Relaxation rate of a birth–death process with saturable gain

A count n = 0, 1, 2, … rises by one at rate b(n) = 4(n + 1)/(n + 3) (saturable gain) and falls by one at rate d(n) = n + 4n²/(n² + 1) (decay + sigmoidal predation). Bound the generator's gap Δ, with no cut-off on n.

Bounds are rounded outwards (lower ones down, upper ones up), and the constant B in Hardy's inequality is rounded up. Percentages come from the printed bounds.

For any observable f, the differences f(n+1) − f(n) decay under a tridiagonal matrix whose row n is −d(n), a(n) = b(n) + d(n+1), −b(n+1). Constants drop out, so its lowest level is Δ. A positive trial vector with successive ratios v(n) gives Chen's Barta-type bound Δ ≥ inf κ(n), κ = a(n) − d(n)/v(n−1) − b(n+1)v(n).
With v = 1, κ = (n⁶ + 9n⁵ + 21n⁴ + 39n³ + 88n² + 146n + 56)/[(n + 3)(n + 4)(n² + 1)(n² + 2n + 2)], and runs 7/3, 1.8, 17/15, 0.9742, 0.9386, 0.9346, 0.9392, 0.9457, …. Its least value is at n = 5, so Δ ≥ 0.934.
With v = 4/3, κ = (3n⁷ + 35n⁶ + 191n⁵ + 425n⁴ + 616n³ + 978n² + 1472n + 480)/[12(n + 3)(n + 4)(n² + 1)(n² + 2n + 2)], and runs 5/3, 1.75, 139/90, 1.67, 1.88, 2.11, …. Its least value is at n = 2, so Δ ≥ 139/90.

From π(n+1)/π(n) = b(n)/d(n+1), the equilibrium π runs 0.5852, 0.2601, 0.1000, 0.0364, 0.0125, 0.0040, …, with median 0. Hardy's inequality gives Δ ≥ 1/(4B), where B is the largest product of a tail's probability and the resistance Σ1/(πb) between it and the median. From the unrounded π, the largest is 0.415 × 1.28 for n ≥ 1. So Δ ≥ 1/(4 × 0.532) ≥ 0.469.

To force κ ≥ x, take p(n) = b(n+1)v(n) from the pivots p(n) = a(n) − x − b(n)d(n)/p(n−1):
n | b | d | a | p at x = 1.72, rounded down | at 1.74, up
0 | 4/3 | 0 | 13/3 | 2.61 | 2.6
1 | 2 | 3 | 7.2 | 3.18 | 3.16
2 | 2.4 | 5.2 | 9 | 3.35 | 3.32
3 | 8/3 | 6.6 | 532/51 | 3.45 | 3.4
4 | 20/7 | 132/17 | 1065/91 | 3.55 | 3.44
5 | 3 | 115/13 | 477/37 | 3.69 | 3.44
6 | 28/9 | 366/37 | 3157/225 | 3.97 | 3.35
7 | 3.2 | 10.92 | 984/65 | – | 2.97
8 | 36/11 | 776/65 | 7317/451 | – | 1.33
9 | 10/3 | 531/41 | 5240/303 | – | −16.9
As p(6) ≥ (6/5)b(7), continue with v = 6/5. Then κ(7 + j) − 1.72 ≥ (25j⁷ + 1322j⁶ + 29612j⁵ + 362238j⁴ + 2596173j³ + 10802200j² + 23826450j + 20977500)/[150(j + 11)(j + 10)(j² + 16j + 65)(j² + 14j + 50)] ≥ 0, so Δ ≥ 1.72. The pivot −16.9 shows that a finite block has a level at or below 1.74, so Δ ≤ 1.74.

The same two tests, with x optimized:
pivots kept | tail v | Δ ≥ | Δ ≤ | width over the best upper bound | seconds
2 | 7/5 | 1.55 | 2.93 | 80% | 0.3
4 | 5/4 | 1.703 | 2.04 | 19% | 0.3
6 | 7/6 | 1.7260 | 1.797 | 4.1% | 0.3
8 | 10/9 | 1.72960 | 1.741 | 0.66% | 0.3
10 | 11/10 | 1.72977 | 1.7311 | 0.077% | 0.3
12 | 11/10 | 1.72980 | 1.72991 | 0.0064% | 0.3
14 | 11/10 | 1.72981 | 1.72982 | <0.001% | 0.4

So 1.72981 ≤ Δ ≤ 1.72982, a width of under 0.001% of the upper bound. Hardy reaches 27% of that bound, and v = 4/3 reaches 89%. The test function n has ⟨b⟩/Var n ≈ 1.69/0.935, about 1.04 times that bound (uncertified).